Anticommutation bounds for the Kitaev–Γ model on a pair of 4-rings joined by one bond

With Pauli matrices X, Y, Z on 8 sites, H is the sum of
XᵢXⱼ − YᵢZⱼ − ZᵢYⱼ on i–j = 1–4, 2–3, 5–6, 7–8
YᵢYⱼ − XᵢZⱼ − ZᵢXⱼ on i–j = 1–5, 6–7
ZᵢZⱼ − XᵢYⱼ − YᵢXⱼ on i–j = 1–2, 3–4, 5–8
Bound its lowest eigenvalue E₀.

Bounds, including those on the stars' eigenvalues, are rounded outwards (lower ones down, upper ones up). Percentages come from the printed bounds.

The 27 terms alone give E₀ ≥ −27×1 = −27. If strings P anticommute in pairs, (Σ cP)² = Σ c². Split H into such groups, and add up their minima:
  X₁X₄ − Z₁X₅ − Y₁X₂ ≥ −√3
  −Y₁Z₄ − Y₃X₄ ≥ −√2
  −Z₁Y₄ + Y₁Y₅ − X₁Y₂ ≥ −√3
  X₂X₃ + Z₃Z₄ ≥ −√2
  −Y₂Z₃ + Z₁Z₂ ≥ −√2
  −Z₂Y₃ − X₃Y₄ ≥ −√2
  X₅X₆ + Z₅Z₈ ≥ −√2
  −Y₅Z₆ − X₁Z₅ − X₅Y₈ ≥ −√3
  −Z₅Y₆ − Z₆X₇ ≥ −√2
  X₇X₈ + Y₆Y₇ ≥ −√2
  −Y₇Z₈ − X₆Z₇ ≥ −√2
  −Z₇Y₈ − Y₅X₈ ≥ −√2
So E₀ ≥ −3×√3 − 9×√2 ≥ −17.925.

Halving some terms between two groups does better:
  X₁X₄ + 0.5Y₁Y₅ + Z₁Z₂ ≥ −1.5
  −Y₁Z₄ − 0.5Z₁X₅ − X₁Y₂ ≥ −1.5
  −Z₁Y₄ − 0.5X₁Z₅ − Y₁X₂ ≥ −1.5
  X₂X₃ + Z₃Z₄ ≥ −√2
  −Y₂Z₃ − Y₃X₄ ≥ −√2
  −Z₂Y₃ − X₃Y₄ ≥ −√2
  X₅X₆ + 0.5Y₁Y₅ + Z₅Z₈ ≥ −1.5
  −Y₅Z₆ − 0.5X₁Z₅ − X₅Y₈ ≥ −1.5
  −Z₅Y₆ − 0.5Z₁X₅ − Y₅X₈ ≥ −1.5
  X₇X₈ + Y₆Y₇ ≥ −√2
  −Y₇Z₈ − X₆Z₇ ≥ −√2
  −Z₇Y₈ − Z₆X₇ ≥ −√2
So E₀ ≥ −6×1.5 − 6×√2 ≥ −17.486.

Or split H into stars, each with half of each of one site's bonds. Their lowest eigenvalues are at least −1.501 for {1,5} and −1.001 for {2,3,4,6,7,8}, so E₀ ≥ −9.008.

From above, take a stabilizer state with Y₂Z₃ = Z₅Y₆ = Y₇Z₈ = X₁Z₅ = X₁Y₂ = +1 and X₁X₄ = Y₆Y₇ = −1. Then Z₅Z₈ = Z₅Y₆·Y₇Z₈·Y₆Y₇ = −1. The other 19 terms average 0, as each anticommutes with one of these (Y₁Z₄ with X₁Z₅, Z₁Y₄ with X₁Z₅, X₂X₃ with X₁Y₂, Z₂Y₃ with X₁Y₂, X₅X₆ with X₁Z₅, Y₅Z₆ with X₁Z₅, X₇X₈ with Y₆Y₇, Z₇Y₈ with Y₆Y₇, …). So E₀ ≤ −8×1 = −8.

Diagonalization certifies −8.86494 ≤ E₀ ≤ −8.86493. Relative to that upper bound, the groups are 97.2% off, the stars 1.6% and the stabilizer state 9.8%. A moment bound minimizes ⟨H⟩ requiring only ⟨O†O⟩ ≥ 0, for O in the span of 1 and:
  the 24 single Paulis (252 moments after symmetry): E₀ ≥ −23.586, 166% off
  the 27 terms, knowing only which anticommute (Lovász): E₀ ≥ −17.486, 97.2% off
  the terms, with their true products (270 moments): E₀ ≥ −8.945, 0.90% off
  + all strings on a site or bond (2034 moments, 3 s): E₀ ≥ −8.86526, 0.0037% off
  + products of touching terms (4683 moments, 27 s): E₀ ≥ −8.86494, <0.001% off

Uncertified means of each type of term:
term | Lovász | last relaxation | a ground state
XX | −0.687 | −0.207 | −0.207
YZ | 0.687 | 0.422 | 0.422
ZY | 0.687 | 0.359 | 0.359
YY | −0.520 | −0.533 | −0.533
XZ | 0.520 | 0.404 | 0.404
ZX | 0.520 | 0.038 | 0.038
ZZ | −0.680 | −0.491 | −0.491
XY | 0.680 | 0.276 | 0.275
YX | 0.680 | 0.221 | 0.221